Seven quantum particles joined as a network of 16 bonds: bounds from springs

Seven distinguishable particles of mass 1 move in the two-dimensional continuum at zero total momentum. They are bonded along 12, 14, 15, 16, 17, 24, 25, 27, 34, 35, 36, 46, 47, 56, 57, 67, and H = Σpᵢ²/2mᵢ + Σ_bonds v(r), with ħ = 1. Bound the ground-state energy E for v = −1/r and v = r⁴.

Bounds are rounded outwards (lower ones down, upper ones up), and the constants in their formulas in the safe direction. Percentages come from the printed numbers.

If the kinetic energy is at least Σap², with each p conjugate to its bond, then E is at least the sum of the lowest levels e(a) of ap² + v. The naive split divides each particle's 1/2m equally among its bonds. Any springs kr²/2 on the bonds give a split that wastes nothing: if their ground state has ⟨r²⟩ = D on a bond, then a = kD²/2 and p = Σₗ⟨rₗ·r⟩pₗ/⟨r²⟩ (optimized Hall–Post). In the tables D, a and e are rounded down in turn, and sums count each bond of a row. For k = 1 the normal modes' z = ω² solve (z − 5)(z − 6)(z − 7)(z³ − 14z² + 62z − 86) = 0, and are 2.83, 4.69, 5, 6, 6.48, 7, so Σω = ΣD ≈ 13.72.
bonds | naive a | D | a
12, 27 | 1/10 + 1/8 = 9/40 | 0.86163 | 0.37120
14, 15, 47, 57 | 1/10 + 1/10 = 1/5 | 0.82740 | 0.34229
16, 67 | 1/10 + 1/10 = 1/5 | 0.83059 | 0.34493
17 | 1/10 + 1/10 = 1/5 | 0.81649 | 0.33332
24, 25 | 1/8 + 1/10 = 9/40 | 0.87513 | 0.38292
34, 35 | 1/6 + 1/10 = 4/15 | 0.94215 | 0.44382
36 | 1/6 + 1/10 = 4/15 | 0.92735 | 0.42998
46, 56 | 1/10 + 1/10 = 1/5 | 0.82610 | 0.34122

For v = −1/r, scaling gives e(a) = −1/a. The best springs obey k ∝ 1/D^(3/2), solved by iteration (0.06 s) and rounded.
bond | naive e | e at k = 1 | tuned k | D | a | e
12 (×2) | −4.445 | −2.694 | 0.88 | 0.9124 | 0.3662 | −2.731
14 (×4) | −5.000 | −2.922 | 0.95 | 0.8656 | 0.3559 | −2.810
16 (×2) | −5.000 | −2.900 | 0.95 | 0.8626 | 0.3534 | −2.830
17 | −5.000 | −3.001 | 1 | 0.8355 | 0.3490 | −2.866
24 (×2) | −4.445 | −2.612 | 0.83 | 0.9450 | 0.3706 | −2.699
34 (×2) | −3.750 | −2.254 | 0.65 | 1.1148 | 0.4039 | −2.476
36 | −3.750 | −2.326 | 0.67 | 1.0923 | 0.3996 | −2.503
46 (×2) | −5.000 | −2.931 | 0.93 | 0.8791 | 0.3593 | −2.784
Summing over bonds gives E ≥ −74.030 (naive), −43.797 (k = 1) and −43.649 (tuned k). Parabolas α + 2.93 kr²/2 that touch v lie above it, so envelope theory gives Σα + Σω ≤ −32.741 + 12.755 × √2.93, and E ≤ −10.907. A Gaussian with variances sD has ⟨H⟩ ≤ 3.1888/s − 20.907/√s, so E ≤ −34.268 at s = 0.093. Write it as exp(−ρ²/4s). Any function of this hyperradius ρ sees at most −1.0630∇² − 67.784/ρ in 12 dimensions, the operator that reproduces those terms, so E ≤ −35.721.
Thus −43.649 ≤ E ≤ −35.721. Relative to the best upper bound, the three splits fall short by 107%, 23% and 22%, and the envelope misses by 69%. Tuning the springs closes 2% of the gap left at k = 1.

For v = r⁴, scaling gives e(a) ≥ 2.34482 a^(2/3). The best springs obey k ∝ D, solved by iteration (0.06 s) and rounded.
bond | naive e | e at k = 1 | tuned k | D | a | e
12 (×2) | 0.867 | 1.21110 | 0.94 | 0.89236 | 0.37426 | 1.21775
14 (×4) | 0.801 | 1.14737 | 0.91 | 0.86236 | 0.33836 | 1.13857
16 (×2) | 0.801 | 1.15326 | 0.91 | 0.86846 | 0.34317 | 1.14934
17 | 0.801 | 1.12724 | 0.9 | 0.85513 | 0.32906 | 1.11761
24 (×2) | 0.867 | 1.23646 | 0.95 | 0.90245 | 0.38684 | 1.24488
34 (×2) | 0.971 | 1.36431 | 1 | 0.95385 | 0.45491 | 1.38694
36 | 0.971 | 1.33580 | 0.99 | 0.94137 | 0.43865 | 1.35369
46 (×2) | 0.801 | 1.14498 | 0.9 | 0.85966 | 0.33255 | 1.12550
Summing over bonds gives E ≥ 13.590 (naive), 19.27274 (k = 1) and 19.27440 (tuned k). Parabolas α + 2.44 kr²/2 that touch v lie below it, so envelope theory gives Σα + Σω ≥ −5.192 + 13.268 × √2.44, and E ≥ 15.533. A Gaussian with variances sD has ⟨H⟩ ≤ 3.3172/s + 100.96 s², so E ≤ 19.574 at s = 0.254. Functions of its hyperradius see at most −1.1058∇² + 0.60096 ρ⁴ in 12 dimensions, so E ≤ 19.483.
Thus 19.27440 ≤ E ≤ 19.483. Relative to the best upper bound, the three splits fall short by 30%, 1.1% and 1.1%, and the envelope misses by 20%. Tuning the springs closes under 1% of the gap left at k = 1.